How densely can fermions fill a Landau level with some angular momenta forbidden?

Two species of fermions, in equal numbers, occupy one Landau level of the infinite plane, with magnetic length 1, and m is a pair's relative angular momentum. We bound the greatest filling ν, in particles per flux quantum, at which (a) no like pair has m = 1, and no unlike pair m = 1; (b) no like pair has m = 1 or 3, and no unlike pair m = 0 or 3; (c) no like pair has m = 1 or 5, and no unlike pair m = 0, 1 or 3.

Ceilings on ν are rounded up, and ratios come from the printed numbers.

A particle has on average aₘ ≥ 0 partners of relative angular momentum m in its own species, and bₘ ≥ 0 in the other. The guiding centres Rⱼ have three nonnegative structure factors s = ⟨|Σⱼσⱼ exp(ik·Rⱼ)|²⟩/N, averaged over angles. In s₊, σ = 1 and the mean density's peak is removed; in s₋, σ = ±1 by species; and in sₓ, σ flips the species. With [f] = ∫s f exp(−x/2) dx, x = k² and Laguerre's Lₘ(x),

aₘ = ν − 2(−1)ᵐ + ([Lₘ]₊ + [Lₘ]₋)/2, bₘ = ν + ([Lₘ]₊ − [Lₘ]₋)/2, [Lₘ]ₓ = (−1)ᵐ(2 − bₘ).

The last relation holds because swapping a pair's labels is, by the statistics, swapping its positions. Likewise aₘ = 0 for even m. A nonnegative function has a nonnegative moment, and adding amplitudes until only ν is left caps ν. Interval arithmetic proves each inequality for all x ≥ 0.

(a) a₁ = b₁ = 0. Halperin's state, with powers 3 (like) and 2 (unlike), reaches ν = 2/5.
W₊ = 0.6255L₀ + 0.2495L₁ + 0.1255L₂ − 0.0005L₃ = 1 − 0.499x + 0.124x²/2 + 0.0005x³/6 ≥ 0
W₋ = 0.6225L₀ + 0.2485L₁ + 0.1245L₂ − 0.0005L₃ = 0.995 − 0.496x + 0.123x²/2 + 0.0005x³/6 ≥ 0
Y = 0.003L₀ + 0.001L₁ + 0.001L₂ = 0.005 − 0.003x + 0.001x²/2 ≥ 0

x | 0.5 | 1 | 2 | 4 | 7 | 10 | 15 | 48.3
W₊ | 0.766 | 0.563 | 0.251 | 0.001 | 0.574 | 2.293 | 7.746 | 131
W₋ | 0.762 | 0.561 | 0.250 | 0.0003 | 0.565 | 2.268 | 7.674 | 130
Y | 0.004 | 0.003 | 0.001 | 0.001 | 0.009 | 0.025 | 0.073 | 1.027

So 0 ≤ [W₊]₊ + [W₋]₋ + [Y]ₓ + 0.001a₃ = 2.008 − 2ν, and ν ≤ 1.0040.

(b) a₁ = a₃ = b₀ = b₃ = 0. Halperin's state, with powers 5 (like) and 4 (unlike), reaches ν = 2/9.
W₊ = 0.46L₀ + 0.245L₁ + 0.165L₂ + 0.08L₃ + 0.04L₄ = 0.99 − 0.975x + 0.645x²/2 − 0.24x³/6 + 0.04x⁴/24 ≥ 0
W₋ = W₊ ≥ 0

x | 0.5 | 1 | 1.7 | 2.5 | 4 | 7 | 9.4 | 9.5
W₊ | 0.578 | 0.299 | 0.082 | 0.008 | 0.117 | 0.249 | 0.110 | 0.113

So 0 ≤ [W₊]₊ + [W₋]₋ = 1.36 − 1.98ν, and ν ≤ 0.6869.

(c) a₁ = a₅ = b₀ = b₁ = b₃ = 0. Halperin's state, with powers 7 (like) and 4 (unlike), reaches ν = 2/11.
W₊ = 0.618L₀ + 0.2535L₁ + 0.095L₂ + 0.028L₃ + 0.0065L₄ − 0.0005L₅ = 1.0005 − 0.551x + 0.213x²/2 − 0.049x³/6 + 0.004x⁴/24 + 0.0005x⁵/120 ≥ 0
W₋ = 0.013L₀ − 0.0265L₁ + 0.045L₂ − 0.028L₃ − 0.0025L₄ − 0.0005L₅ = 0.0005 + 0.033x − 0.059x²/2 + 0.043x³/6 − 0.005x⁴/24 + 0.0005x⁵/120 ≥ 0
Y = 0.091L₀ + 0.034L₁ + 0.05L₂ + 0.027L₃ + 0.009L₄ = 0.211 − 0.251x + 0.185x²/2 − 0.063x³/6 + 0.009x⁴/24 ≥ 0

x | 0.5 | 1 | 1.9 | 2.3 | 5.1 | 7 | 11.6 | 12.2
W₊ | 0.751 | 0.548 | 0.284 | 0.202 | 0.004 | 0.031 | 0.085 | 0.119
W₋ | 0.011 | 0.011 | 0.003 | 0.002 | 0.226 | 0.814 | 4.703 | 5.537
Y | 0.107 | 0.042 | 0.001 | 0.006 | 0.198 | 0.285 | 0.147 | 0.158

So 0 ≤ [W₊]₊ + [W₋]₋ + [Y]ₓ = 1.276 − 2.001ν, and ν ≤ 0.6377.

Optimized ceilings on ν follow, first from the pair constraints up to a given m, and last with one group of them left out.

Constraints | (a) | (b) | (c) | Time
m ≤ 1 | 2.0001 | – | – | 0.02 s
m ≤ 3 | 1.0001 | 1.0001 | – | 0.06 s
m ≤ 5 | 0.9654 | 0.6668 | 0.6301 | 0.1 s
m ≤ 7 | 0.9431 | 0.6667 | 0.5840 | 0.1 s
m ≤ 11 | 0.9383 | 0.6444 | 0.5777 | 0.2 s
m ≤ 15 | 0.9376 | 0.6343 | 0.5766 | 0.3 s
m ≤ 19 | 0.9365 | 0.6334 | 0.5759 | 0.4 s
m ≤ 18 without aₘ ≥ 0 | 0.9436 | 0.6403 | 0.5765 | –
m ≤ 19 without bₘ ≥ 0 | 0.9475 | 0.6334 | 0.5877 | –
m ≤ 19 without sₓ ≥ 0 | 0.9535 | 0.6334 | 0.5867 | –

So the greatest filling lies (a) between 2/5 and 0.9365, a ratio of 2.34; (b) between 2/9 and 0.6334, a ratio of 2.85; (c) between 2/11 and 0.5759, a ratio of 3.17. With pair constraints alone, the relaxations' optima begin with these uncertified amplitudes, where 0 means under 0.0005:

m | 0 | 1 | 2 | 3 | 4 | 5 | 6 | 7 | 8 | 9
(a) aₘ | 0 | 0 | 0 | 4.27 | 0 | 2.05 | 0 | 0 | 0 | 0.82
(a) bₘ | 1.39 | 0 | 0.30 | 2.14 | 2.15 | 1.02 | 0 | 0 | 0 | 0.41
(b) aₘ | 0 | 0 | 0 | 0 | 0 | 5.09 | 0 | 0.93 | 0 | 0
(b) bₘ | 0 | 1.48 | 1.50 | 0 | 0.06 | 0.47 | 0.35 | 0.68 | 0.19 | 1.02
(c) aₘ | 0 | 0 | 0 | 2.61 | 0 | 0 | 0 | 0.12 | 0 | 0
(c) bₘ | 0 | 0 | 2.39 | 0 | 0.67 | 0 | 0 | 3.41 | 0 | 0.96